Which orbitals give the best lower bound from a few operators: one C–H σ bond and one C–O π bond of formyl fluoride

Formyl fluoride (CHFO, SMILES O=CF). Bond lengths in Å: O–C 1.17; C–H 1.10. We keep 4 electrons in 4 atom-centred combinations of RHF/cc-pVDZ orbitals, and freeze the other 20. They are 1 = sp(C→H), 2 = s(H), 3 = p(O), 4 = p(C).

Let a_p and b_p remove an up and a down electron from orbital p, and E_pq = a_p†a_q + b_p†b_q. Then H = Σ h_pq E_pq + ½ Σ (pq|rs) (E_pq E_rs − δ_qr E_ps) is defined by these rounded integrals, with h_pq = h_qp and (pq|rs) = (qp|rs) = (rs|pq). Any others are set to zero. That can drop small repulsion integrals, apart from their mean field, which we add to h. With that and the rounding, this H is only a model of the active space. Energies are in millihartree.
h11 = −1997, h22 = −1530, h33 = −1718, h44 = −1753, h12 = −441, h34 = −176
(11|11) = 853, (11|22) = 509, (11|33) = 355, (11|44) = 635, (22|22) = 776, (22|33) = 252, (22|44) = 377, (33|33) = 815, (33|44) = 386, (44|44) = 639
(12|12) = 16, (13|13) = 2, (14|14) = 77, (24|24) = 4, (34|34) = 7
(11|12) = 12, (11|34) = −13, (22|12) = 29, (22|34) = −6, (33|12) = −12, (33|34) = −7, (44|12) = −8, (44|34) = −2
(13|14) = −8, (14|24) = 3

E₀ is the lowest energy of this finite-basis H for 4 electrons with total spin 0. ⟨H⟩ is linear in the moments γ_pq = ⟨E_pq⟩ and Γ(pq|rs) = ⟨E_pq E_rs⟩ − δ_qr γ_ps, the spin-free one- and two-electron reduced density matrices (RDMs). As H is real, we can take the state to be real, with γ_pq = γ_qp and Γ(pq|rs) = Γ(rs|pq) = Γ(qp|sr). Minimizing ⟨H⟩ over all values of the moments that meet a chosen set of necessary conditions is a semidefinite program, and gives a lower bound (the variational 2-RDM method, or bootstrap).

Our operators are the excitations E_pq, the triplet excitations M_pq = √6 b_p†a_q, the singlet pairs S_pq = b_q a_p + b_p a_q, the triplet pairs T_pq = √6 a_q a_p, the hole pairs S† and T†, and c_p = √2 a_p and c†. The square roots only clear fractions. Averaging a state over all directions of its spin leaves γ and Γ unchanged, so we always do so, for trial states too. Then γ and Γ determine the averages of our operators' products. Normal ordering gives
⟨E_pq†E_rs⟩ = δ_pr γ_qs + Γ(qp|rs)
⟨M_pq†M_rs⟩ = 3δ_pr γ_qs − Γ(qp|rs) − 2Γ(qs|rp)
⟨S_pq†S_rs⟩ = Γ(pr|qs) + Γ(ps|qr)
For holes, add 2δ_pq w_rs + 2δ_rs w_pq − δ_ps w_rq − δ_rq w_ps to each Γ(pq|rs), where w = δ − γ.

The N-representability conditions that we impose are:
- Sum rules, two for the number of electrons and one for the total spin: Σ γ_pp = 4, Σ_r Γ(pq|rr) = 3γ_pq and Σ_r Γ(pr|rq) = 0.
- Box bounds: 0 ≤ γ_pp ≤ 2, 0 ≤ Γ(pp|qq) ≤ 4, and any other γ is within ±1 and Γ within ±2.
- ⟨A†A⟩ ≥ 0 for each single operator A above.
- The square O†O has ⟨O†O⟩ ≥ 0 for every real combination O of the operators in a chosen basis, so that their moment matrix ⟨A†B⟩ is positive semidefinite. It has a block for each type of operator, and the constant 1 counts as type E. Complete blocks give the P (S, T), Q (S†, T†) and G (E, M) conditions.

This H is small enough to diagonalize, so we do that first. To make a trial state, we take the main kets of the exact lowest state, and optimize and round their amplitudes. This trial state, which we don't normalize, gives an upper bound. In its kets, pq creates the singlet pair a_p†b_q† + a_q†b_p†, and pp creates a_p†b_p†.
ψ = 50|11 33⟩ + 48|12 33⟩ + 46|12 34⟩ + 43|11 34⟩ + 33|22 34⟩ + 32|22 33⟩ + 19|12 44⟩ + 17|11 44⟩ + 15|22 44⟩ + 3|14 23⟩ − 3|33 44⟩
Its energy is U ≈ −5550.833, and its correlation energy, counted from the determinant of its most occupied natural orbitals, is 42. The orbitals hold 1.13, 0.87, 1.30 and 0.70 electrons. By the gap we mean U minus the lower bound, and by a gain or loss a rise or fall of the lower bound. We also solve with complete blocks beforehand, and use that bound and E₀ to judge our progress and decide when to stop.

We start with these operators in the basis:
Complete blocks: S, T, T†
The bound is then −5921.

A complete block is the same condition in any orbitals, but a few operators are not, and nor are the box bounds. We add up to 10 operators in these orbitals, and then start again in localized orbitals that span the same space. To set that budget, we made a first run in each set of orbitals, not shown here. Each could go past 9 operators while its gap was still large, but had to stop once it had 21 or more. They added 13 and 10 respectively. We took the smallest number, but at least 9. At each step we look for single operators or small groups that would rule out the current minimizer, and shortlist them, mainly by cheap estimates that use ψ. We try each candidate by solving again, and keep the one that raises the bound most per operator. Those that we show or work through are picked afterwards: the winner, and a sample that favours large gains and violations. Choices are made before rounding, and ties or very near ties are broken arbitrarily. Gains, losses and computed bounds follow from the rounded gaps, so a very small gain or loss shows as zero. Moments, matrix entries, weights and other diagnostics are each rounded from unrounded values, so they can disagree in the last digits, or show as zero when small. Numbers are computed in floating point unless they are called proved. Proved bounds are rounded outwards, and the windows between them come from the printed numbers, as do percentages. By the minimizer we mean the optimal moments, taken near their analytic centre if they aren't unique.

The dual solution is a certificate: it writes ⟨H⟩ as the bound plus nonnegative terms, such as weighted squares. A term's slack is its value in ψ, so the slacks add up to the gap and show where the bound, or ψ, falls short. In a tight certificate, an operator's square can therefore have a large weight only if the operator nearly annihilates ψ. A certificate's split into squares isn't unique, so squares that we quote in different places can come from different splits. If a square averages to −v at the minimizer, forcing it up to zero should raise the bound by about kv²/2, where k is its stiffness. A new operator often gains more than that, since it allows other squares too. One extra solve gives the stiffness of every square: 1/k = gᵀ(∇²Φ)⁻¹g, where g is the gradient of that average with respect to the independent moments, and Φ = −μ Σ log det is the interior-point solver's barrier, summed over the blocks and scalar inequalities, at the central path's point with μ = gap/200.

Step 1. The gap is 370. We try 22 candidates, and show 8.
Terms with most slack, taking at most one from each block: the square of S22 + 0.2 S11 + 0.2 S12 + 0.19 S44 + … with weight 100 has 140; the square of M31 with weight 64 has 72.
The off-diagonal moments that lower the minimizer's energy most, relative to ψ, are γ34 = 1 (0.90 in ψ; coefficient −352 in ⟨H⟩, counting every term with this moment), Γ(12|22) = 0 (0.41 in ψ; coefficient 58 in ⟨H⟩), γ12 = 1 (0.975 in ψ; coefficient −882 in ⟨H⟩) and Γ(11|12) = 0 (0.56 in ψ; coefficient 24 in ⟨H⟩).
add | lowest eigenvector of the enlarged matrix | eigenvalue −v | eigenvector's square in ψ | k | kv²/2 | gain
E22, E34, E44 | 0.7 E22 − 0.5 E34 − 0.5 E44 | −1.1 | 0.23 | 450 | 272 | 153
M13, M23 | 0.7 M13 + 0.7 M23 | −3.0 | 0.06 | 170 | 765 | 309
M13, M23, M24 | 0.7 M13 + 0.5 M23 + 0.5 M24 | −4.2 | 0.20 | 72 | 635 | 309
M13, M24 | 0.7 M13 + 0.7 M24 | −3.0 | 0.13 | 110 | 495 | 231
M32, M42 | 0.7 M32 + 0.7 M42 | −3.0 | 0.12 | 110 | 495 | 234
S11†, S12† | 0.7 S11† + 0.7 S12† | −2.0 | 0.05 | 140 | 280 | 187
S12†, S22† | 0.7 S12† + 0.7 S22† | −2.0 | <0.01 | 300 | 600 | 234
S33†, S34† | 0.7 S33† + 0.7 S34† | −2.0 | 0.20 | 360 | 720 | 310
We keep S33† and S34†. To see why S33† and S34† go together, note that S33†|12 44⟩ = −S34†|12 34⟩. These kets have amplitudes 19 and 46 in ψ, so they cancel in S33† + 0.41 S34†. Its square averages to 0.0006 in ψ, against 0.21 for S33† alone. The new certificate has S34† in the square of S33† + 0.6 S34†, with weight 142, and its cross terms with S34† supply −339 of the coefficient −352 of γ34 in ⟨H⟩.

Step 2. The gap is 59.9. We try 22 candidates, and show 10.
Terms with most slack: the square of S44 + 0.77 S22 − 0.46 S12 + 0.35 S11 + … with weight 59 has 22; the square of S33† + 0.6 S34† with weight 142 has 5.
(a) The minimizer has Γ(34|44) = −0.10 (0.25 in ψ; coefficient −4 in ⟨H⟩), γ44 = 0.85 (0.70 in ψ), γ33 = 1.14, γ34 = 0.75, Γ(33|44) = 0.47, Γ(34|43) = 0.47 and Γ(44|44) = 0.02. For O = S44† + 0.9 S34†,
⟨O†O⟩ = [4 − 4γ44 + 2Γ(44|44)] + 0.81[2 − γ33 − γ44 + Γ(33|44) + Γ(34|43)] + 1.8[2Γ(34|44) − 2γ34] = 0.64 + 0.77 − 3.06 = −1.65, against 0.04 in ψ.
Adding S44† would give the enlarged matrix the lowest eigenvalue −1.1, whose eigenvector's square has stiffness 89, which suggests a gain of 54. It gains 15.9.
(b) The minimizer has Γ(13|23) = 0.46 (0.00 in ψ; coefficient 0 in ⟨H⟩) and Γ(23|23) = 0.24 (0.00 in ψ; coefficient 0 in ⟨H⟩). For A = S12†, B = S22† and C = S33†,
⟨A†A⟩ = 2 − γ11 − γ22 + Γ(11|22) + Γ(12|21) = 0.90
⟨A†B⟩ = −2γ12 + 2Γ(12|22) = −1.43, ⟨B†B⟩ = 4 − 4γ22 + 2Γ(22|22) = 0.46
⟨A†C⟩ = 2Γ(13|23) = 0.91, ⟨B†C⟩ = 2Γ(23|23) = 0.48, ⟨C†C⟩ = 4 − 4γ33 + 2Γ(33|33) = 0.34
So O = A + B − 0.8C has ⟨O†O⟩ = −3.5, against 0.17 in ψ.
Adding S12† and S22† would give eigenvalue −1.8 and stiffness 23, so we expect 37. They gain 26.1, and separately they gain 4.3 and 4.2.
Gains from other candidates: E22, E34 and E44 → 16.1; M13 and M23 → 13.3; M13 and M24 → 15.3; M14 and M24 → 15.4; M31 and M42 → 12.6; M32 and M41 → 14.8; S11† and S12† → 6.6; S11†, S12† and S44† → 26.6.
We keep S44†, which puts a singlet pair into p(C). The operator S44† + 1.4 S34† puts an electron into the bonding combination of p(C) and p(O), φ4 + 1.4φ3 (where φ_p is orbital p), which already holds 1.94 electrons. So its square averages to only 0.12 in ψ, against 1.4 for S44† alone. The new certificate has S44† in the square of S33† + 0.6 S34† + 0.07 S44†, with weight 140.

Step 3. The gap is 44.0. We try 22 candidates, and show 9.
Slack in each block or other part of the certificate, leaving out any that rounds to zero: single operators 0.3, S 30.6, S† 1.5, T 5.8, T† 5.8.
Terms with most slack: the square of S22 + 0.76 S44 − 0.67 S12 + 0.44 S11 + … with weight 60 has 18.
Off the diagonal, the energy is lowered most by Γ(14|14) = −0.30 (−0.01 in ψ; coefficient 77 in ⟨H⟩), γ34 = 0.929 (0.896 in ψ; coefficient −352 in ⟨H⟩) and Γ(12|22) = 0.34 (0.41 in ψ; coefficient 58 in ⟨H⟩).
add | eigenvector | −v | in ψ | k | kv²/2 | gain
E14, E24, E31 | 0.7 E31 + 0.6 E24 + 0.5 E14 | −0.74 | 0.21 | 67 | 18 | 8.7
M13, M24, M31 | 0.6 M31 − 0.6 M24 − 0.5 M13 | −2.1 | 0.53 | 8.3 | 18 | 6.8
M14, M23, M31 | 0.6 M31 − 0.6 M14 − 0.5 M23 | −2.1 | 0.56 | 8.3 | 18 | 6.8
M21, M22 | 0.8 M21 − 0.6 M22 | −0.090 | 0.032 | 780 | 3.2 | 4.1
S11† | 0.6 S11† + 0.5 S34† + 0.5 S33† + 0.3 S44† | −1.5 | 0.24 | 21 | 24 | 8.6
S11†, S12†, S22† | 0.5 S12† + 0.5 S34† + 0.5 S33† + 0.4 S11† + … | −2.8 | 0.01 | 8.8 | 34 | 17.1
S12† | 0.6 S12† + 0.5 S34† + 0.5 S33† + 0.3 S44† | −1.4 | 0.39 | 20 | 20 | 8.3
S12†, S22† | 0.5 S12† + 0.5 S34† + 0.5 S22† + 0.5 S33† + … | −2.2 | 0.01 | 15 | 36 | 16.8
S22† | 0.6 S22† + 0.6 S33† + 0.6 S34† + 0.3 S44† | −0.69 | 0.36 | 50 | 12 | 7.7
We keep S11†, which puts a singlet pair into sp(C→H).

Step 4. The gap is 35.4. We try 22 candidates, and show 9.
add | eigenvector | −v | in ψ | k | kv²/2 | gain
E11, E33, E34 | 0.7 E33 − 0.5 E34 − 0.4 E11 | −0.064 | 0.067 | 1000 | 2.0 | 1.9
E14, E24 | 0.8 E24 + 0.6 E14 | −0.038 | 0.030 | 2100 | 1.5 | 1.3
E22, E34, E44 | 0.7 E22 − 0.6 E44 − 0.4 E34 | −0.043 | 0.22 | 300 | 0.3 | 0.2
M11, M21 | 0.7 M21 + 0.7 M11 | −0.26 | 0.009 | 120 | 4.1 | 3.0
M13, M23 | 0.8 M13 + 0.6 M23 | −0.059 | 0.032 | 180 | 0.3 | 0.5
M24, M32, M42 | 0.7 M32 + 0.7 M42 − 0.2 M24 | −0.13 | 0.13 | 130 | 1.1 | 1.1
S12† | 0.6 S44† + 0.5 S11† + 0.4 S34† + 0.4 S12† + … | −0.20 | 0.016 | 130 | 2.6 | 2.1
S12†, S22† | 0.6 S12† + 0.6 S22† + 0.5 S44† + 0.3 S34† + … | −0.37 | 0.032 | 95 | 6.5 | 8.5
S22† | 0.6 S11† + 0.5 S44† − 0.4 S33† − 0.3 S22† + … | −0.034 | 0.015 | 980 | 0.6 | 0.6
We keep S12† and S22†. The operator S12† + 0.9 S22† puts an electron into the bonding combination of sp(C→H) and s(H), φ1 + 0.9φ2, which already holds 1.98 electrons. So its square averages to only 0.018 in ψ, against 1.1 for S12† alone. The new certificate has S12† in the square of S22† + 0.65 S12† − 0.37 S11† + 0.17 S44† + …, with weight 55.

Step 5. The gap is 26.92. We try 22 candidates, and show 7.
Terms with most slack: the square of S12 − 0.88 S22 − 0.6 S11 + 0.36 S34 + … with weight 116 has 6; the square of T23† + 0.83 T14† + 0.79 T13† + 0.58 T24† with weight 14 has 3.8; the square of T14 + 0.83 T23 − 0.79 T24 − 0.58 T13 with weight 14 has 3.8.
Off the diagonal, the energy is lowered most by Γ(14|14) = −0.041 (−0.013 in ψ; coefficient 77 in ⟨H⟩), γ34 = 0.8994 (0.8961 in ψ; coefficient −352 in ⟨H⟩), Γ(12|22) = 0.391 (0.410 in ψ; coefficient 58 in ⟨H⟩) and Γ(12|12) = 0.34 (0.40 in ψ; coefficient 16 in ⟨H⟩).
add | eigenvector | −v | in ψ | k | kv²/2 | gain
E11, E12, E33 | 0.8 E11 − 0.5 E12 − 0.4 E33 | −0.079 | 0.077 | 2000 | 6.2 | 9.31
E11, E33, E34 | 0.7 E33 − 0.5 E34 − 0.5 E11 | −0.10 | 0.086 | 1200 | 6.0 | 6.41
E13, E23 | 0.8 E13 + 0.6 E23 | −0.014 | 0.037 | 11000 | 1.1 | 1.62
E31, E32 | 0.8 E31 − 0.6 E32 | −0.012 | 0.048 | 9200 | 0.66 | 1.12
M21, M22 | 0.8 M21 − 0.7 M22 | −0.031 | 0.019 | 2900 | 1.4 | 1.27
M33, M44 | 0.7 M44 + 0.7 M33 | −0.044 | 0.0047 | 2400 | 2.3 | 2.44
M43, M44 | 0.7 M44 − 0.7 M43 | −0.048 | 0.0085 | 2400 | 2.8 | 2.65
We keep E11, E12 and E33.

Step 6. The gap is 17.61. We try 6 candidates, and show 3.
Slack by part: single operators 0.2, E 5.1, S 10.0, S† 1.0, T 0.6, T† 0.7.
Terms with most slack: the square of E11 − 0.77 E12 − 0.3 E33 with weight 123 has 5.1; the square of S22 − 0.88 S12 − 0.52 S34 + 0.37 S33 + … with weight 96 has 3.7.
Off the diagonal, the energy is lowered most by Γ(14|14) = −0.045 (−0.013 in ψ; coefficient 77 in ⟨H⟩), γ34 = 0.903 (0.896 in ψ; coefficient −352 in ⟨H⟩), Γ(13|41) = −0.46 (−0.52 in ψ; coefficient −16 in ⟨H⟩) and Γ(22|34) = 0.85 (0.78 in ψ; coefficient −12 in ⟨H⟩).
add | eigenvector | −v | in ψ | k | kv²/2 | gain
E21 | 0.8 E11 − 0.5 E12 − 0.3 E33 + 0.09 E21 | −0.0051 | 0.029 | 57000 | 0.74 | 0.76
E22 | 0.8 E11 − 0.6 E12 − 0.2 E33 − 0.04 E22 | −0.0010 | 0.025 | 270000 | 0.14 | 0.20
E34 | 0.6 E11 − 0.6 E33 + 0.4 E34 − 0.3 E12 | −0.040 | 0.028 | 2400 | 1.9 | 2.74
We keep E34, which moves an electron from p(C) to p(O). The operator E34 − 0.7 E33 takes an electron from the antibonding combination of p(C) and p(O), φ4 − 0.7φ3, which holds only 0.06 electrons. So its square averages to only 0.12 in ψ, against 1.3 for E34 alone. The new certificate has E34 in the square of E11 − 0.73 E12 − 0.58 E33 + 0.34 E34, with weight 76.

With 10 operators added, the bound is −5565.70 and the gap is 14.87.

The sum-of-squares certificate for the conditions that we chose, rounded to rational numbers and verified in exact arithmetic, proves E₀ ≥ −5565.70. These are some of its main squares:
weight | operator | slack
179 | S23 − 0.81 S13 + 0.05 S14 − 0.05 S24 | 2.5
156 | S12 − 0.95 S22 − 0.42 S11 − 0.04 S44 + … | 2.0
76 | S34 − 0.85 S33 − 0.25 S44 − 0.1 S11 + … | 1.8
The operator S23 − 0.9 S13 takes an electron from the antibonding combination of s(H) and sp(C→H), φ2 − 0.9φ1, which holds only 0.016 electrons. So its square averages to only 0.022 in ψ, against 0.52 for S23 alone.

With the trial state, we have proved −5565.70 ≤ E₀ ≤ −5550.83, a window of 14.87, or 35% of ψ's correlation energy. Our earlier diagonalization gave E₀ ≈ −5550.93, so the lower bound is off by 14.77 and the upper by 0.10.

Now take localized orbitals. In terms of the first set of orbitals χ, they are:
1 = σ(C–H) ≈ 0.76χ1 + 0.65χ2
2 = π(O–C) ≈ 0.83χ3 + 0.56χ4
3 = π*(O–C) ≈ 0.56χ3 − 0.83χ4
4 = σ*(C–H) ≈ 0.65χ1 − 0.76χ2
The integrals are rounded afresh, so E₀ may change a little:
h11 = −2234, h22 = −1894, h33 = −1577, h44 = −1293, h14 = −167, h23 = 80
(11|11) = 724, (11|22) = 359, (11|33) = 456, (11|44) = 646, (22|22) = 608, (22|33) = 530, (22|44) = 359, (33|33) = 560, (33|44) = 444, (44|44) = 632
(12|12) = 12, (13|13) = 38, (14|14) = 153, (23|23) = 151, (24|24) = 8, (34|34) = 26
(11|14) = 28, (11|23) = −98, (22|14) = 74, (22|23) = 96, (33|14) = 107, (33|23) = −11, (44|14) = 4, (44|23) = −84
(12|13) = −21, (12|24) = 8, (12|34) = −15, (13|24) = −15, (13|34) = 28, (14|23) = −34, (24|34) = −13

As before, we first diagonalize H, solve with complete blocks, and make a trial state:
ψ = 200|11 22⟩ − 33|11 33⟩ − 17|22 44⟩ − 6|11 23⟩ − 4|12 34⟩ − 4|22 33⟩ + 3|33 44⟩
Its energy is U ≈ −5552.794, and its correlation energy, counted from its first ket, is 41. The orbitals hold 1.98, 1.94, 0.06 and 0.02 electrons.

With the same starting basis, the bound is −5686.2.

Step 1. The gap is 133.4. We try 22 candidates, and show 12.
Terms with most slack: the square of S13 − 0.36 S12 + 0.21 S34 − 0.2 S24 with weight 198 has 63.
(a) The minimizer has Γ(12|31) = 0.29 (0.05 in ψ; coefficient −42 in ⟨H⟩), γ22 = 1.83, γ23 = −0.01, γ33 = 0.17, Γ(12|21) = −1.79 and Γ(13|31) = −0.10. For O = E12 − E13,
⟨O†O⟩ = [γ22 + Γ(12|21)] + [γ33 + Γ(13|31)] − 2[γ23 + Γ(12|31)] = 0.04 + 0.07 − 0.56 = −0.45, against 0.020 in ψ.
Adding E12 and E13 would give eigenvalue −0.23 and stiffness 830, so we expect 22. They gain 22.8.
(b) The minimizer has Γ(12|12) = −1.80 (0.01 in ψ; coefficient 12 in ⟨H⟩). For A = S11† and B = S22†,
⟨A†A⟩ = 4 − 4γ11 + 2Γ(11|11) = 0
⟨A†B⟩ = 2Γ(12|12) = −3.60, ⟨B†B⟩ = 4 − 4γ22 + 2Γ(22|22) = 0.09
So O = A + B has ⟨O†O⟩ = −7.1, against 0.16 in ψ.
Adding S11† and S22† would give eigenvalue −3.6 and stiffness 14, so we expect 91. They gain 16.4.
(c) The minimizer has Γ(22|23) = −0.39 (−0.06 in ψ; coefficient 192 in ⟨H⟩), Γ(22|22) = 1.71 (1.94 in ψ), Γ(22|33) = 0.10 and Γ(23|32) = 0.08. For O = S22† + 0.9 S23†,
⟨O†O⟩ = [4 − 4γ22 + 2Γ(22|22)] + 0.81[2 − γ22 − γ33 + Γ(22|33) + Γ(23|32)] + 1.8[2Γ(22|23) − 2γ23] = 0.10 + 0.15 − 1.37 = −1.12, against 0.07 in ψ.
Adding S22† and S23† would give eigenvalue −0.64 and stiffness 390, so we expect 80. They gain 87.3.
Gains from other candidates: E12 and E21 → 15.2; E13 and E21 → 11.4; M12 and M13 → 70.9; M12 and M21 → 16.4; M12 and M31 → 5.9; S11† and S14† → 4.5; S11† and S33† → 9.0; S11† and S44† → 9.7; S12† and S13† → 75.6.
We keep S22† and S23†. Since S22† puts an electron into the nearly full π(O–C), it nearly annihilates ψ, and its square averages to only 0.11 there. The new certificate has S22† in the square of S23† + 0.68 S22†, with weight 140.

Step 2. The gap is 46.1. We try 22 candidates, and show 7.
(a) The minimizer has Γ(12|13) = 0.15 (0.00 in ψ; coefficient −42 in ⟨H⟩), γ11 = 1.95, γ33 = 0.06, Γ(12|21) = −1.93 and Γ(13|31) = −0.02. For O = E13 − E21,
⟨O†O⟩ = [γ33 + Γ(13|31)] + [γ11 + Γ(12|21)] − 2Γ(12|13) = 0.04 + 0.02 − 0.30 = −0.24, against 0.062 in ψ.
Adding E13 and E21 would give eigenvalue −0.12 and stiffness 540, so we expect 3.9. They gain 2.8.
(b) The minimizer has Γ(12|12) = −1.71 (0.01 in ψ; coefficient 12 in ⟨H⟩), γ22 = 1.94, Γ(11|11) = 1.95 and Γ(22|22) = 1.91. For O = S11† + S22†,
⟨O†O⟩ = [4 − 4γ11 + 2Γ(11|11)] + [4 − 4γ22 + 2Γ(22|22)] + 4Γ(12|12) = 0.10 + 0.06 − 6.84 = −6.68, against 0.16 in ψ.
Adding S11† would give eigenvalue −3.4 and stiffness 0.54, so we expect 3.1. It gains 8.7.
(c) The minimizer has Γ(11|22) = 3.87. For O = M12 − M21,
⟨O†O⟩ = [3γ22 − 2Γ(11|22) − Γ(12|21)] + [3γ11 − 2Γ(11|22) − Γ(12|21)] + 6Γ(12|12) = 0.01 + 0.04 − 10.26 = −10.21, against 0.2 in ψ.
Adding M12 and M21 would give eigenvalue −5.1 and stiffness 0.24, so we expect 3.1. They gain 2.2.
Gains from other candidates: M11 and M14 → 6.2; M13 and M21 → 2.9; M13, M21 and M24 → 7.6; M14 and M22 → 4.2.
We keep S11†, which puts a singlet pair into σ(C–H). Since S11† puts an electron into the nearly full σ(C–H), it nearly annihilates ψ, and its square averages to only 0.030 there. The new certificate has S11† in the square of S23† − 0.77 S11† − 0.08 S22†, with weight 16, and its cross terms with S11† supply 3.8 of the coefficient 12 of Γ(12|12) in ⟨H⟩.

Step 3. The gap is 37.4. We try 22 candidates, and show 10.
Terms with most slack: the square of S24 − 0.92 S34 − 0.59 S13 + 0.3 S12 with weight 65 has 11; the square of T12† + 0.25 T13† + 0.23 T24† + 0.16 T34† with weight 28 has 5; the square of T34 − 0.25 T24 − 0.23 T13 + 0.16 T12 with weight 28 has 5.
(a) The minimizer has Γ(12|12) = −0.049 (0.01 in ψ; coefficient 12 in ⟨H⟩), γ22 = 1.897 (1.94 in ψ), Γ(12|21) = −1.88 (−1.93 in ψ; coefficient 12 in ⟨H⟩), γ11 = 1.96 and Γ(11|22) = 3.784. For O = M12 − 0.6 M21,
⟨O†O⟩ = [3γ22 − 2Γ(11|22) − Γ(12|21)] + 0.36[3γ11 − 2Γ(11|22) − Γ(12|21)] + 3.6Γ(12|12) = 0.003 + 0.069 − 0.176 = −0.104, against 0.13 in ψ.
Adding M12 and M21 would give eigenvalue −0.083 and stiffness 470, so we expect 1.6. They gain 1.2.
(b) The minimizer has γ23 = 0.18 (−0.05 in ψ; coefficient 160 in ⟨H⟩). For A = S22†, B = S23† and C = S33†,
⟨A†A⟩ = 4 − 4γ22 + 2Γ(22|22) = 0.14
⟨A†B⟩ = −2γ23 + 2Γ(22|23) = −0.07, ⟨B†B⟩ = 2 − γ22 − γ33 + Γ(22|33) + Γ(23|32) = 0.03
⟨A†C⟩ = 2Γ(23|23) = −0.85, ⟨B†C⟩ = −2γ23 + 2Γ(23|33) = −0.44, ⟨C†C⟩ = 4 − 4γ33 + 2Γ(33|33) = 3.79
So O = A + 0.9B + 0.3C has ⟨O†O⟩ = −0.37, against 0.10 in ψ.
Adding S33† would give eigenvalue −0.22 and stiffness 310, so we expect 7.5. It gains 6.9.
Gains from other candidates: E14, E23 and E32 → 5.2; M11 and M14 → 4.4; M11, M14 and M22 → 4.5; M11 and M23 → 2.0; M12 and M13 → 4.4; M12, M21 and M24 → 4.8; M21 and M24 → 3.7; S14† → 5.5.
We keep S33†, which puts a singlet pair into π*(O–C). Note that S22†|11 33⟩ = S33†|11 22⟩. These kets have amplitudes −33 and 200 in ψ, so they cancel in S22† + 0.17 S33†. Its square averages to 0.0001 in ψ, against 0.11 for S22† alone. The new certificate has S33† in the square of S22† + 0.53 S23† + 0.15 S33† + 0.07 S11†, with weight 107, and its cross terms with S33† supply 64 of the coefficient 151 of Γ(23|23) in ⟨H⟩.

Step 4. The gap is 30.5. We try 22 candidates.
As a check, we then solve for each operator not yet in block S†, with these gains: S12† → 0.0; S13† → 0.0; S14† → 4.7; S24† → 0.0; S34† → 0.0; S44† → 1.7.
The best of these is also the best of our candidates. We keep S14†, which puts a singlet pair into σ(C–H) and σ*(C–H).

In tables, O combines the new operators, and perhaps some already in the basis, so that its square has a negative average at the minimizer.

Steps 5 to 7, showing only what we keep:
step | gap | add | O | ⟨O†O⟩ | in ψ | gain
5 | 25.76 | E14, E32, E41 | E14 − 0.3 E32 + 0.1 E41 | −0.15 | 0.15 | 13.78
6 | 11.98 | E23 | E23 − 0.9 E14 + 0.2 E32 | −0.10 | 0.022 | 2.74
7 | 9.24 | S44† | S11† − 0.8 S14† + 0.1 S44† | −0.044 | 0.0031 | 2.31

With 10 operators added, the bound is −5559.72 and the gap is 6.93.

The sum-of-squares certificate for the conditions that we chose, rounded to rational numbers and verified in exact arithmetic, proves E₀ ≥ −5559.73. These are some of its main squares:
weight | operator | slack
311 | E14 + 0.11 E41 − 0.08 E23 − 0.05 E32 | 0.5
137 | S33 + 0.31 S23 + 0.18 S22 + 0.1 S14 + … | 0.2
130 | S11† − 0.19 S14† + 0.11 S44† + 0.05 S22† + … | 0.4

With the trial state, we have proved −5559.73 ≤ E₀ ≤ −5552.79, a window of 6.94, or 17% of ψ's correlation energy. Our earlier diagonalization gave E₀ ≈ −5553.08, so the lower bound is off by 6.65 and the upper by 0.29.

Each set of orbitals has its own trial state, and complete blocks would leave them gaps of 1.968 and 2.167. So to compare them, we give how far each gap is above that:
operators added, at most | atom-centred orbitals | localized orbitals
0 | 368 | 131.2
2 | 57.9 | 43.9
4 | 33.4 | 28.3
6 | 24.95 | 23.59
8 | 24.95 | 9.81
10 | 12.90 | 4.76